Beyond T2 with three-electron density matrices: silicon tetrafluoride (SiF₄) with Si–F at 2.7 Å, (8e, 8o)

The model geometry is Td, with these bond lengths in Å: each Si–F 1.57. From there Si–F1, Si–F2, Si–F3 and Si–F4 are set to 2.7 Å, the pieces moving rigidly. H is the Coulomb Hamiltonian of 8 electrons in the 8 natural orbitals of a ¹A₁ CASSCF/6-31G solution, with 21 inner orbitals (9 a₁, 2 a₂, 5 b₁, 5 b₂) kept full. This finite model is defined by its integrals in double precision, and its lower bounds say nothing about the continuum.

Orbitals (C2v labels; main atomic weights):
1 (a₁): Si 3s
2 (b₁): σ(Si–F1, Si–F2); F1/F2 2p 78%, Si 3p 22%
3 (a₁): σ(Si–F); F 2p 78%, Si 3p 22%
4 (b₂): σ(Si–F3, Si–F4); F3/F4 2p 78%, Si 3p 22%
5 (a₁): σ*(Si–F); F 2p 92%, Si 3s 8%
6 (a₁): σ*(Si–F); Si 3p 76%, F 2p 22%
7 (b₁): σ*(Si–F1, Si–F2); Si 3p 76%, F1/F2 2p 22%
8 (b₂): σ*(Si–F3, Si–F4); Si 3p 76%, F3/F4 2p 22%

The determinant Φ with occupations |22220000⟩ lies at −685.9063 hartree. E is H's lowest singlet eigenvalue, in millihartree (mEh) from there, and −E will be called the correlation energy. How much of the gap that the two-electron conditions leave do the four three-electron conditions close, and which of them matter?

Energy bounds are rounded outwards (lower ones down, upper ones up). The gaps and percentages that follow come from the printed numbers, except the last sentence's shares, which are rounded to add up to 100%.

⟨H⟩ is linear in the one- and two-electron density matrices (the moments), so its minimum under conditions that every state obeys is a lower bound, here certified in interval arithmetic. The minimizing moments are called the optimum. With annihilators a, occupations n = a†a and their total N, ⟨B†B⟩ ≥ 0 for any linear combination B of monomials aa (D), a†a† (Q) or a†a (G). For aaa (T1) or a†aa (T2), the three-electron terms cancel in ⟨B†B + BB†⟩ ≥ 0. The moments are spin-invariant, and obey the sum rules ⟨X(N − 8)⟩ = ⟨XS_z⟩ = 0 for X = 1 or a†a.

Full CI (492 ¹A₁ functions) gives a state Ψ with the leading weights |22220000⟩ 0.397, |21121010⟩ 0.070, |22111001⟩ 0.070, |22022000⟩ 0.047, |22202000⟩ 0.047, |20222000⟩ 0.047. With such a weight, Φ may lie well above the Hartree–Fock determinant, which would make relative gaps look smaller. Another singlet lies only about 44 mEh higher, so an optimum may resemble a mixture of states more than Ψ. Ψ proves E ≤ −439.676 and is numerically exact, so a lower bound's gap to that is its own slack. With two-electron moments alone:
conditions | E ≥ | gap | gap over −E | seconds
DQG | −474.2 | 34.524 | 7.9% | 0.2
DQG+T1 | −452.78 | 13.104 | 3.0% | 0.4
DQG+T1+T2 | −442.51 | 2.834 | 0.64% | 2.0

T1 and T2 each ask only that a sum of two squares be positive. With three-electron moments as further unknowns, each square can be held positive alone: ⟨B†B⟩ ≥ 0 for B of type aaa (D3) and a†a†a† (Q3), which add up to T1, and a†aa (E3) and a†a†a (F3), which add up to T2. The sum rules, now also with X = a†a†aa, tie the 56 electron triples to the 28 pairs. The unknowns grow from 352 to 4,488, and the new conditions are matrices of these sizes, by spatial symmetry.
operators | a₁ | a₂ | b₁ | b₂
D3, Q3, spin 1/2 | 52 | 32 | 42 | 42
D3, Q3, spin 3/2 | 12 | 16 | 14 | 14
E3, F3, spin 1/2 | 160 | 96 | 128 | 128
E3, F3, spin 3/2 | 64 | 48 | 56 | 56

Each line below adds some of them to DQG+T1+T2. An eigenvalue is the least value of a condition's mean square over B with coefficients of norm 1, and the last column has those below −10⁻⁵ of the conditions left out, at the optimum found. That optimum is uncertified. Its three-electron moments do not enter ⟨H⟩ and need not be unique, so one violated inequality can sometimes be mended at no cost, even where the whole condition cannot.
added | E ≥ | gap over −E | share of the DQG+T1+T2 gap closed | seconds | eigenvalues
D3 and Q3 | −442.39 | 0.62% | 4.2% | 59 | E3 −0.022, F3 −0.022
E3 | −441.158 | 0.34% | 48% | 75 | D3 −0.00097, Q3 −0.0041, F3 −0.0095
F3 | −441.71 | 0.46% | 28% | 59 | D3 −0.0075, Q3 −0.00003, E3 −0.012
E3 and F3 | −440.304 | 0.14% | 78% | 97 | D3 −0.00071, Q3 −0.00003
all four | −440.215 | 0.12% | 81% | 75 | –

With D3 and Q3, the optimum violates F3, for example on orbitals 4 [σ(Si–F3, Si–F4)], 5, 6 [σ*(Si–F)] and 7 [σ*(Si–F1, Si–F2)]. Take B₁ = a†₄↑a†₇↑a₅↓, B₂ = a†₄↑a†₇↑a₆↓, B₃ = a†₄↑a†₆↑a₇↓ and B₄ = a†₄↑a†₅↑a₇↓.
rounded mean of | Ψ | optimum
B₁†B₁ = (1−n₄↑)n₅↓(1−n₇↑) = n₅↓ − n₄↑n₅↓ − n₅↓n₇↑ + n₄↑n₅↓n₇↑ | 0.1292 | 0.1231
B₂†B₂ = (1−n₄↑)n₆↓(1−n₇↑) | 0.0491 | 0.0427
B₃†B₃ = (1−n₄↑)(1−n₆↑)n₇↓ | 0.0157 | 0.0145
B₄†B₄ = (1−n₄↑)(1−n₅↑)n₇↓ | 0.0079 | 0.0041
B₁†B₂ = (1−n₄↑)(1−n₇↑)a†₅↓a₆↓ | 0.0531 | 0.0510
B₁†B₃ = (1−n₄↑)a†₅↓a†₆↑a₇↓a₇↑ | 0.0088 | 0.0090
B₁†B₄ = −(1−n₄↑)a†₅↑a†₅↓a₇↓a₇↑ | 0.0049 | 0.0034
B₂†B₃ = −(1−n₄↑)a†₆↑a†₆↓a₇↓a₇↑ | −0.0069 | −0.0073
B₂†B₄ = −(1−n₄↑)a†₅↑a†₆↓a₇↓a₇↑ | 0.0084 | 0.0089
B₃†B₄ = −(1−n₄↑)n₇↓a†₅↑a₆↑ | 0.0020 | 0.0022
For B = B₁ − 2B₂ − 2B₃ + 3B₄, the last column gives ⟨B†B⟩ = 0.1231 + 4×0.0427 + 4×0.0145 + 9×0.0041 − 4×0.0510 − 4×0.0090 + 6×0.0034 − 8×0.0073 − 12×0.0089 − 12×0.0022 = −0.0224, against 0.0613 in Ψ. T2 lets this pass, because the optimum's ⟨BB†⟩ is about 1.7, which makes up for it. Imposing this 4×4 block alone gains next to nothing.

With F3, the optimum violates E3, for example on orbitals 2 [σ(Si–F1, Si–F2)], 5, 6 [σ*(Si–F)], 7 [σ*(Si–F1, Si–F2)] and 8 [σ*(Si–F3, Si–F4)]. Take B₁ = a†₇↓a₇↑a₅↑, B₂ = a†₂↓a₇↑a₆↑, B₃ = a†₈↓a₈↑a₆↑ and B₄ = a†₇↓a₇↑a₆↑.
rounded mean of | Ψ | optimum
B₁†B₁ = n₅↑n₇↑(1−n₇↓) = n₅↑n₇↑ − n₅↑n₇↑n₇↓ | 0.01313 | 0.01291
B₂†B₂ = (1−n₂↓)n₆↑n₇↑ | 0.00972 | 0.00880
B₃†B₃ = n₆↑n₈↑(1−n₈↓) | 0.00652 | 0.00513
B₄†B₄ = n₆↑n₇↑(1−n₇↓) | 0.00652 | 0.00513
B₁†B₂ = n₇↑a†₂↓a†₅↑a₇↓a₆↑ | 0.00182 | 0.00033
B₁†B₃ = a†₅↑a†₇↑a₇↓a†₈↓a₈↑a₆↑ = a†₅↑a†₇↑a†₈↓a₈↑a₇↓a₆↑ | 0.00051 | −0.00054
B₁†B₄ = n₇↑(1−n₇↓)a†₅↑a₆↑ | 0.00458 | 0.00399
B₂†B₃ = n₆↑a†₇↑a†₈↓a₈↑a₂↓ | −0.00016 | −0.00124
B₂†B₄ = −n₆↑n₇↑a†₇↓a₂↓ | 0.00595 | 0.00512
B₃†B₄ = n₆↑a†₇↓a†₈↑a₈↓a₇↑ | 0.00061 | 0.00213
For B = B₁ + 2B₂ + 2B₃ − 3B₄, the last column gives ⟨B†B⟩ = 0.01291 + 4×0.00880 + 4×0.00513 + 9×0.00513 + 4×0.00033 − 4×0.00054 − 6×0.00399 − 8×0.00124 − 12×0.00512 − 12×0.00213 = −0.00690, against 0.03861 in Ψ. T2 lets this pass, because the optimum's ⟨BB†⟩ is about 3.0, which makes up for it. Imposing this 4×4 block alone gains next to nothing.

The optima can be compared with Ψ. In this selection, n with no arrow counts both spins, and S is an orbital's spin.
rounded mean of | Ψ | all four | DQG+T1+T2 | DQG
n₁ | 1.950 | 1.948 | 1.943 | 1.834
n₂, n₃, n₄ | 1.518 | 1.517 | 1.513 | 1.556
n₅ | 0.735 | 0.734 | 0.736 | 0.688
n₆, n₇, n₈ | 0.254 | 0.255 | 0.261 | 0.270
a†₅↑a†₅↓a₂↓a₂↑ | −0.160 | −0.160 | −0.155 | −0.183
a†₇↑a†₇↓a₂↓a₂↑ | −0.136 | −0.137 | −0.141 | −0.182
a†₆↑a†₆↓a₂↓a₂↑ | −0.070 | −0.068 | −0.064 | −0.039
S₂·S₃ | −0.075 | −0.075 | −0.077 | −0.082
S₅·S₆ | −0.067 | −0.068 | −0.071 | −0.070

So −440.215 ≤ E ≤ −439.676. The three-electron conditions divide the gap by about 2.834/0.539 = 5.3, for 38 times the run time. What is left is the sum of the certificate's squares in Ψ. In the one found, before rounding, E3 holds 55%, F3 holds 40%, D3 holds 3% and the others 2%.